The mixture A₆B₃ in a two-dimensional trap, with Gaussian forces

Six bosons A of mass 1 and three bosons B of mass 6 move in ℝ², each with p²/2m + ½mx² (ħ = ω = 1). A pair at distance r has V = 0.5 exp(−r²/2.25) for AA, V = 0.5 exp(−r²/2.25) for AB and V = 0.5 exp(−r²/2.25) for BB. E is the ground-state energy.

Bounds, including those on the pairs' levels, are rounded outwards (lower ones down, upper ones up). The gap and percentages come from the printed numbers.

The total mass is 6 + 18 = 24. Post's identity makes H − 1 a sum of pair terms ½wp² + ½kr² + V, with k = mm′/24 and w = (m + m′)²/(24mm′). Bazley's projection certifies their levels.
pair | number | k | w | √(wk) | first order | level ≥
AA | 15 | 1/24 | 1/6 | 0.08333 | 0.0833 + 0.2647 | 0.2371
AB | 18 | 1/4 | 49/144 | 0.2917 | 0.2917 + 0.3293 | 0.5934
BB | 3 | 3/2 | 1/6 | 0.5000 | 0.5000 + 0.4355 | 0.9319
So E ≥ 1 + 15 × 0.2371 + 18 × 0.5934 + 3 × 0.9319 = 18.0334.

The internal kinetic energy of A₆ and B₃ can be reshared, since any normalized mix of pᵢ − P/N, pⱼ − P′/N′ and two species' relative momentum is conjugate to r, with P and P′ their total momenta. A share s from N bosons of total mass M gives like pairs w = 4s/M, and n unlike pairs √w = Σ√(s(N − 1)²/Mn) + √((M + M′)²/24MM′n). A gives 0.32 (was 1/4) to AA and 0.68 (was 3/4) to AB; B gives 0.15 (was 1/4) to AB and 0.85 (was 3/4) to BB (0.23 s to optimize).
pair | w, rounded down | √(wk) | first order | level ≥
AA | 0.32 × 2/3 ≥ 0.21333 | 0.09428 | 0.0943 + 0.2493 | 0.2457
AB | [√(0.68 × 25/108) + √(0.15 × 1/81) + √(1/81)]² ≥ 0.30348 | 0.2754 | 0.2754 + 0.3356 | 0.5827
BB | 0.85 × 2/9 ≥ 0.18888 | 0.5323 | 0.5323 + 0.4319 | 0.9605
Now E ≥ 1 + 15 × 0.2457 + 18 × 0.5827 + 3 × 0.9605 = 18.0556.

From above take exp(−½Σar²), with a = −0.0027 for AA, 0.18 for AB and 1.3 for BB. A pair has ⟨r²⟩ = R and ⟨exp(−r²/2.25)⟩ = (1 + R/2.25)^(−1), where R is its resistance in a network of conductances a. Modes within A have stiffness −6 × 0.0027 + 3 × 0.18 = 0.5238 and within B have stiffness 6 × 0.18 + 3 × 1.3 = 4.98. Energies are rounded up.
pair | R | (1/2)a(1/m + 1/m′) | (1/2)kR | ⟨V⟩ | all such pairs
AA | 2/0.5238 ≈ 3.818 | −0.0027 | 0.0796 | 0.1854 | 3.9345
AB | (5/6)/0.5238 + (2/3)/4.98 + 1/3.240 ≈ 2.033 | 0.1050 | 0.2542 | 0.2627 | 11.1942
BB | 2/4.98 ≈ 0.40161 | 0.2167 | 0.3013 | 0.4243 | 2.8269
With the centre of mass, E ≤ 18.9556.

So 18.0556 ≤ E ≤ 18.9556. The gap 0.9000 is 10% of the trial state's Σ|⟨V⟩| = 8.78, and resharing closed 2% of Post's. Gaussians of the unrounded widths overshoot the reshared levels by totals of 0.7085 for AA, 0.1588 for AB and 0.0008 for BB, leaving 0.0319 for the trial state's extra kinetic energy and rounding.

Changing only AB gives:
V for AB | A's share to AB | Post | reshared | upper
−0.5 exp(−r²/2.25) | 0.88 | 6.324 | 6.476 | 8.282
0.25 exp(−r²/2.25) | 0.75 | 15.452 | 15.451 | 16.518
exp(−r²/2.25) | 0.62 | 22.196 | 22.259 | 23.382